Weighted clusters for the spin-1 Heisenberg model with single-ion anisotropy on the Shastry–Sutherland lattice, J = (1, 1), Δ = 1, D = 2

Spins 1 sit on the infinite Shastry–Sutherland lattice (a square lattice with orthogonal diagonal dimers, equivalent to the tiling 3².4.3.4). Its 2D cell has four sites (A1 to A4), and A2(−1,0) is A2 shifted by (−1,0) cells. Each cell's ten bonds form two symmetry classes:
class 1, J₁ = 1: A1–A2, A1–A2(−1,0), A1–A3, A1–A3(0,1), A2–A4, A2–A4(0,1), A3–A4, A3–A4(−1,0) (making a connected net)
class 2, J₂ = 1: A1–A4(−1,1), A2–A3 (making dimers)
H = Σ J (SˣᵢSˣⱼ + SʸᵢSʸⱼ + Δ SᶻᵢSᶻⱼ) + D Σ (Sᶻᵢ)² counts each bond once, with Δ = 1, D = 2 and ħ = 1. Bound the ground-state energy per site, e.

Bounds are rounded outwards (lower ones down, upper ones up). Gaps and percentages come from the printed numbers.

Let t₁, t₂ be the means of ⟨SˣSˣ + SʸSʸ⟩ over each class, z₁, z₂ those of ⟨SᶻSᶻ⟩ over each class and q that of ⟨(Sᶻ)²⟩ over the sites. Then e = 2t₁ + 0.5 t₂ + 2z₁ + 0.5 z₂ + 2q. One bond splits by its total Sᶻ, with levels −2, 1, −1, −1, 1, 1. (Sᶻ)² is 0 or 1. Term by term, e ≥ −(5/2) × 2 = −5.0000.

Any state bounds e from above. These repeat a unit along the given cell vectors, perhaps with commuting or disjoint gates on top, so that interval arithmetic can evaluate them on the infinite lattice.
optimized unit | repeated by | e ≤
four unentangled spins | (1,0) (0,1) | −0.6666
two 10-site clusters | (2,−3) (1,1) | −0.8530
two 10-site clusters joined by five 3-site gates | (2,−3) (1,1) | −0.9200

For Anderson's cluster bound, spread one cell's total couplings, 8 for t₁, 2 for t₂, 8 for z₁, 2 for z₂ and 8 for q, over the matching terms in a cluster, to make an operator W. Averaged over its symmetry copies, ⟨W⟩ = 4e in the ground state, so e ≥ λ/4 for its lowest eigenvalue λ. The weights can be tuned, and other terms added with weights that cancel over equivalent places, since neither changes that average. These are five of 30 clusters tried with tuned weights, each the best trade-off of bound and simplicity in its size range, except II, picked as a weaker contrast:
I, a class-1 bond with two of its seven neighbours: A1, A2, A3, A3(0,1)
II, a class-2 bond with two of its six neighbours: A1, A4(−1,1), A2(−1,0), A3(0,1)
III, A1 with four of its five neighbours: A1, A2, A3, A2(−1,0), A3(0,1)
IV, a class-1 bond with five of its seven neighbours: A1, A2, A3, A4(0,1), A3(0,1), A4, A1(1,0)
V, a class-1 bond with its seven neighbours: A1, A2, A3, A4(0,1), A3(0,1), A4, A4(−1,1), A1(1,0), A2(−1,0)

The table has certified lower bounds on e, with the number of free weights in brackets. The gap is from a row's best bound to the best trial state's energy, relative to 2.2533, that state's depth below the infinite-temperature energy 4/3.
cluster | sites | bonds by class | equal weights | tuned weights | added pair terms | added three-site terms | gap | seconds
I | 4 | 3+1 | −1.5777 | −1.2562 (7) | −1.2544 (9) | −1.2544 (11) | 15% | 0.2
II | 4 | 4+1 | −1.4385 | −1.4255 (1) | none free | none free | 22% | 0.6
III | 5 | 4+1 | −1.6439 | −1.1648 (4) | −1.1622 (5) | none free | 11% | 0.5
IV | 7 | 8+2 | −1.3666 | −1.0675 (22) | −1.0509 (48) | −1.0485 (180) | 5.7% | 53
V | 9 | 11+3 | −1.2680 | −1.0370 (32) | −1.0151 (86)* | not run | 4.2% | 94
A * marks a search that stopped early. On V, tuned weights close 66% of the gap from −1.2680 and added pair terms 6.3%.

Number the sites of III from 1 to 5. Each row's terms share its weight evenly.
for | terms | equal weight | mean in a ground state of that W | tuned weight
t₁ | 1–2, 1–3 | 4 | −0.255 | 6.62
t₁ | 1–4, 1–5 | 4 | −1.158 | 1.38
t₂ | 2–3 | 2 | −1.022 | 2
z₁ | 1–2, 1–3 | 4 | −0.023 | 2.65
z₁ | 1–4, 1–5 | 4 | −0.208 | 5.35
z₂ | 2–3 | 2 | −0.207 | 2
q | 1 | 1.6 | 0.462 | 5.89
q | 2, 3 | 3.2 | 0.246 | 1.33
q | 4, 5 | 3.2 | 0.292 | 0.78
Equal weights let t₁ be −1.158 on 1–4 but −0.255 on the equivalent 1–2. Tuning gives these two terms the weights 0.69 and 3.3, and both means become −0.805 in a mixture of the tuned W's lowest states. For total Sᶻ = 0, 1, 2, 3, 4, W's lowest levels are −4.6612, −4.6241, −4.6581, −3.0786, 2.4214, and no other sector goes below the least of them. With these rounded weights, interval Cholesky factorization proves W ≥ −4.6613, so e ≥ −1.1654. The table's −1.1648 comes from a separate certificate, with the weights tuned to seven decimals.

That optimum still tells apart operators that the lattice makes equivalent. Added terms equalize the set below.
added terms | mean beforehand | weight
(Sᶻ₁)²(Sᶻ₂)², (Sᶻ₁)²(Sᶻ₃)² | 0.166 | −0.82
(Sᶻ₁)²(Sᶻ₄)², (Sᶻ₁)²(Sᶻ₅)² | 0.182 | 0.82
The nine earlier weights are now 6.68, 1.32, 2, 2.09, 5.91, 2, 5.95, 1.5, 0.55. With this rounding, W ≥ −4.6496, so e ≥ −1.1624, a gain of 0.003. The table's −1.1622 comes from a separate certificate, with the weights tuned to seven decimals.

The best lower bound is the table's entry for V with added pair terms, whose certificate isn't printed. So −1.0151 ≤ e ≤ −0.9200, which is 0.2534 to 0.3485 below the unentangled state's −0.6666. Diagonalizing 8 sites with periods (1,1) (1,−1) gives an uncertified −1.0255, which the lower bound rules out for the infinite lattice.
uncertified mean | optimum of cluster V | best trial state | difference × coefficient in e
t₁ | −0.9455 | −0.9206 | 0.0498
t₂ | 0.7260 | 0.7299 | 0.0020
z₁ | −0.1012 | −0.0835 | 0.0354
z₂ | 0.0197 | 0.0265 | 0.0034
q | 0.3528 | 0.3550 | 0.0044
The last column adds up to 0.0950, which differs from cluster V's gap of 0.0951 as its optimum's means are only approximate.

Retuning cluster IV, without added terms, at other values of D gives these bounds, beside some of its uncertified means:
D | e ≥ | q
0.5 | −1.7368 | 0.56
1 | −1.4799 | 0.48
1.5 | −1.2583 | 0.41
2.5 | −0.9116 | 0.27
3 | −0.7940 | 0.20
4 | −0.6362 | 0.13
Used as a trial state at another D, the original ground state has energy e + (q)(D − 2), which can't be below that row's bound. Since e ≤ −0.9200, D = 4 gives q ≥ (−0.6362 + 0.9200)/2 ≥ 0.141 and D = 0.5 gives q ≤ (−1.7368 + 0.9200)/(−1.5) ≤ 0.545.